Bounds on the lowest ²Σ⁺ and ⁴Σ⁺ levels of HeH₃²⁺ (line, R = 1.5 bohr)

Three electrons move in the continuum around fixed nuclei: H(1), He, H(2) and H(3) lie on a line in that order, with spacing R, where R = 1.5. In atomic units Ĥ = h₁ + h₂ + h₃ + 1/r₁₂ + 1/r₁₃ + 1/r₂₃, with h = −∇²/2 − 1/r_H(1) − 2/r_He − 1/r_H(2) − 1/r_H(3). Energies omit the nuclear repulsion, 1/1.5 + 2·2/1.5 + 1/3 + 2/3 + 1/4.5 ≈ 4.556. The point group is C∞v, of whose rotations about the z axis only multiples of 45° are used to sort the states. In each of the sectors ²Σ⁺ (totally symmetric) and ⁴Σ⁺, the levels are E₀ ≤ E₁ ≤ …, with each multiplet counted once. Enclose E₀.

Bounds are rounded outwards (lower ones and ρ down, upper ones up). Percentage gaps come from the printed numbers.

The simplest bound unites the centres. With the hydrogen-like g_A = −∇²/2 − 5/r_A, h = (1/5)g_H(1) + (2/5)g_He + (1/5)g_H(2) + (1/5)g_H(3), so dropping the repulsion and filling each g's shells gives at least −28.125 for doublets (1s² 2s) and −18.75 for quartets (1s 2s 2p). The states of h below −0.621 are counted by the eigenvalues above 1 of its Birman–Schwinger kernel. Expanding that in 2024 Sturmians, with a bound on the rest, shows that eigenvalue number 28 is at most 0.977, so there are only 27: 9×σ + 5×π + 3×δ + φ. Gaussian orbitals |i⟩ approximate those, and 2×π + 4×σ more allow for correlation. Bounds on their residuals prove h ≥ Σ eᵢ|i⟩⟨i| − 0.621(1 − P), where P projects on all 35. These are the main ones used below, with their radius about the centre of charge, their mean inverse distance from each kind of centre (which shows where they sit) and their e:

orbital | √⟨r²⟩ | ⟨1/r_H(1)⟩ | ⟨1/r_He⟩ | ⟨1/r_H(2)⟩ | ⟨1/r_H(3)⟩ | e
1σ | 1.03 | 0.66 | 1.98 | 0.72 | 0.35 | −3.685
2σ | 1.69 | 0.49 | 0.67 | 1.17 | 0.70 | −2.469
3σ | 2.32 | 1.02 | 0.71 | 0.47 | 0.48 | −1.961
1π | 1.92 | 0.46 | 0.68 | 0.55 | 0.35 | −1.743
4σ | 2.6 | 0.37 | 0.62 | 0.62 | 0.84 | −1.531
5σ | 2.7 | 0.45 | 0.45 | 0.58 | 0.36 | −1.308
1δ | 3.0 | 0.32 | 0.39 | 0.37 | 0.29 | −1.046
1φ | 4.5 | 0.23 | 0.26 | 0.25 | 0.22 | −0.679

Without repulsion a configuration has its bare energy, the sum of its e. Bazley's projection restores part of the repulsion: by Cauchy–Schwarz, 1/r₁₂ is at least the operator that is (Q r₁₂ Q)⁻¹ on a set Q of orbital pairs and 0 elsewhere. One use of it is to split Ĥ into pairs, as half the sum of hᵢ + hⱼ + 2/rᵢⱼ. Each term is then above −5.192 (³Σ⁺) as a triplet and −5.515 (¹Σ⁺) as a singlet. That gives (3/4)(−5.192 − 5.515) ≥ −8.031 for doublets, which have on average 3/2 pairs of each kind, and (3/2)(−5.192) ≥ −7.788 for quartets, whose three pairs are all triplets. With the three projected repulsions kept together, a state with an electron outside P is only known to lie above the other two electrons' bound plus that electron's −0.621. That is a ceiling on the bounds, at −6.346 − 0.621 = −6.967 for doublets and −5.647 − 0.621 = −6.268 for quartets. With all pairs in Q, the sectors with the lowest bounds are:

sector | lowest configuration | bare | configurations | E₀ ≥
²Σ⁺ | (1σ)² 2σ | −3.685 − 3.685 − 2.469 = −9.839 | 1687 | −7.807
²Π | (1σ)² 1π | −3.685 − 3.685 − 1.743 = −9.113 | 2364 | −7.105
²Δ | (1σ)² 1δ | −3.685 − 3.685 − 1.046 = −8.416 | 1758 | ceiling
²Φ | (1σ)² 1φ | −3.685 − 3.685 − 0.679 = −8.049 | 1204 | ceiling
²Σ⁻ | 1σ (1π)² | −3.685 − 1.743 − 1.743 = −7.171 | 959 | ceiling
⁴Σ⁺ | 1σ 2σ 3σ | −3.685 − 2.469 − 1.961 = −8.115 | 682 | −6.779
⁴Π | 1σ 2σ 1π | −3.685 − 2.469 − 1.743 = −7.897 | 1102 | −6.478
⁴Δ | 1σ 2σ 1δ | −3.685 − 2.469 − 1.046 = −7.200 | 800 | ceiling
⁴Σ⁻ | 1σ (1π)² | −3.685 − 1.743 − 1.743 = −7.171 | 539 | ceiling
⁴Φ | 1σ 2σ 1φ | −3.685 − 2.469 − 0.679 = −6.833 | 546 | ceiling

The next bare energies in ²Σ⁺ are (1σ)² 3σ at −9.331, (1σ)² 4σ at −8.901 and (1σ)² 5σ at −8.678. The next bare energies in ⁴Σ⁺ are 1σ 2σ 4σ at −7.685, 1σ 2σ 5σ at −7.462 and 1σ 3σ 4σ at −7.177. With Q limited to pairs of the lowest orbitals (40 s in all), the ceiling and the first two levels' bounds are:

orbitals | ²Σ⁺ ceiling | E₀ ≥ | E₁ ≥ | ⁴Σ⁺ ceiling | E₀ ≥ | E₁ ≥
2 | −7.075 | −8.416 | −7.986 | −6.305 | −7.646 | −7.216
3 | −7.054 | −7.965 | −7.919 | −6.294 | −7.205 | −6.982
5 | −7.048 | −7.959 | −7.913 | −6.294 | −7.205 | −6.982
7 | −7.031 | −7.889 | −7.412 | −6.282 | −6.823 | −6.625
13 | −7.028 | −7.883 | −7.407 | −6.281 | −6.821 | −6.624
18 | −7.020 | −7.873 | −7.394 | −6.278 | −6.809 | −6.407
27 | −7.019 | −7.871 | −7.392 | −6.277 | −6.807 | −6.406
31 | −6.996 | −7.845 | −7.350 | −6.271 | −6.786 | −6.389
35 | −6.967 | −7.807 | −7.323 | −6.268 | −6.779 | −6.374

For a normalized ψ of K symmetrized correlated Gaussians, λ = ⟨Ĥ⟩ is an upper bound and r = (Ĥ − λ)ψ is the residual. If λ < ρ ≤ E₁, then (Ĥ − E₀)(Ĥ − ρ) ≥ 0, which gives Temple's E₀ ≥ λ − ‖r‖²/(ρ − λ). Even with half its kinetic energy, h is certified to stay above −6.3. So with T the electrons' kinetic energy and any s > 0, Ĥ + c ≥ (T + s)/2 for c = 18.9 + s/2. Dividing the product by Ĥ + c discounts the residual's short wavelengths, and gives the weighted bound E₀ ≥ λ − μ(ρ + c)/(ρ − λ) for a certified μ ≥ 2⟨r|(T + s)⁻¹|r⟩. Both norms are rounded up far enough to cover the rounding of λ.

²Σ⁺ has ρ = −7.323, s = 5 and c = 21.4:

K | λ | ‖r‖² | μ | Temple's bound | weighted bound | seconds
4 | −7.543 | 7.45 | 0.223 | −41.5 | −21.812 | 0.3
8 | −7.638 | 5.51 | 0.118 | −25.2 | −12.912 | 0.5
16 | −7.682 | 4.22 | 0.0596 | −19.5 | −10.020 | 1.2
32 | −7.707 | 2.78 | 0.0236 | −14.95 | −8.573 | 3.3
64 | −7.717 | 1.46 | 0.00853 | −11.43 | −8.022 | 11
128 | −7.7213 | 0.860 | 0.00243 | −9.89 | −7.8072 | 43
256 | −7.7222 | 0.499 | 0.000636 | −8.98 | −7.7447 | 160

In the last row ρ − λ = 0.3992, so the weighted bound subtracts 0.000636·14.077/0.3992 ≤ 0.0225.

⁴Σ⁺ has ρ = −6.374, s = 5 and c = 21.4:

K | λ | ‖r‖² | μ | Temple's bound | weighted bound | seconds
4 | −6.549 | 4.85 | 0.159 | −34.3 | −20.202 | 0.2
8 | −6.670 | 4.35 | 0.103 | −21.4 | −11.899 | 0.4
16 | −6.716 | 3.25 | 0.0538 | −16.22 | −9.080 | 1
32 | −6.740 | 2.34 | 0.0233 | −13.14 | −7.697 | 3.2
64 | −6.750 | 1.31 | 0.00748 | −10.24 | −7.049 | 12
128 | −6.7539 | 0.790 | 0.00202 | −8.84 | −6.8338 | 44
256 | −6.7547 | 0.415 | 0.000497 | −7.85 | −6.7744 | 160

In the last row ρ − λ = 0.3807, so the weighted bound subtracts 0.000497·15.026/0.3807 ≤ 0.0197.

Here are the lower bounds together. In brackets is each one's gap to the best upper bound, relative to the ionization energy (the ion's ground energy, from a separate trial function, less this level's upper bound: −6.280 + 7.722 = 1.442 for ²Σ⁺) and the mean electron repulsion (1.261 for ⁴Σ⁺).

method | ²Σ⁺ | ⁴Σ⁺
united centres | −28.125 (1415%) | −18.75 (951%)
bare | −9.839 (147%) | −8.115 (108%)
pairs | −8.031 (21%) | −7.788 (82%)
Bazley, 35 orbitals | −7.807 (5.9%) | −6.779 (1.9%)
Temple | −8.98 (87%) | −7.85 (87%)
weighted | −7.7447 (1.6%) | −6.7744 (1.6%)
E₀ ∈ | [−7.7447, −7.7222] | [−6.7744, −6.7547]

⁴Σ⁺ − ²Σ⁺ is in [0.9478, 0.9900], and the first row whose bound on ⁴Σ⁺ proves that order is "Bazley, 35 orbitals". Adding at least 4.555 for the centres puts ²Σ⁺ above −3.190, at least 0.157 above separated ground-state He + H + H⁺ + H⁺ (at most −(2 − 5/16)² − 1/2 ≤ −3.347, by a screened 1s² trial function). Adding at least 4.555 for the centres puts ⁴Σ⁺ above −2.220, at least 0.780 above separated ground-state He⁺ + H + H + H⁺ (−2 − 1/2 − 1/2 = −3). The lowest doublet is ²Σ⁺, as the same methods give ²Π ≥ −7.105 and at least −6.967 in every other sector. The lowest quartet is ⁴Σ⁺, as the same methods give ⁴Π ≥ −6.478 and at least −6.268 in every other sector. The last trial functions have these means, which are not bounds (Σ runs over the electrons or their pairs, and equivalent centres are averaged):

state | kinetic energy | r₁₂ | Σ1/rᵢⱼ | Σ1/r_H(1) | Σ1/r_He | Σ1/r_H(2) | Σ1/r_H(3)
²Σ⁺ | 3.911 | 2.25 | 1.837 | 1.766 | 3.870 | 2.330 | 1.635
⁴Σ⁺ | 4.029 | 2.91 | 1.261 | 2.072 | 3.109 | 2.130 | 1.626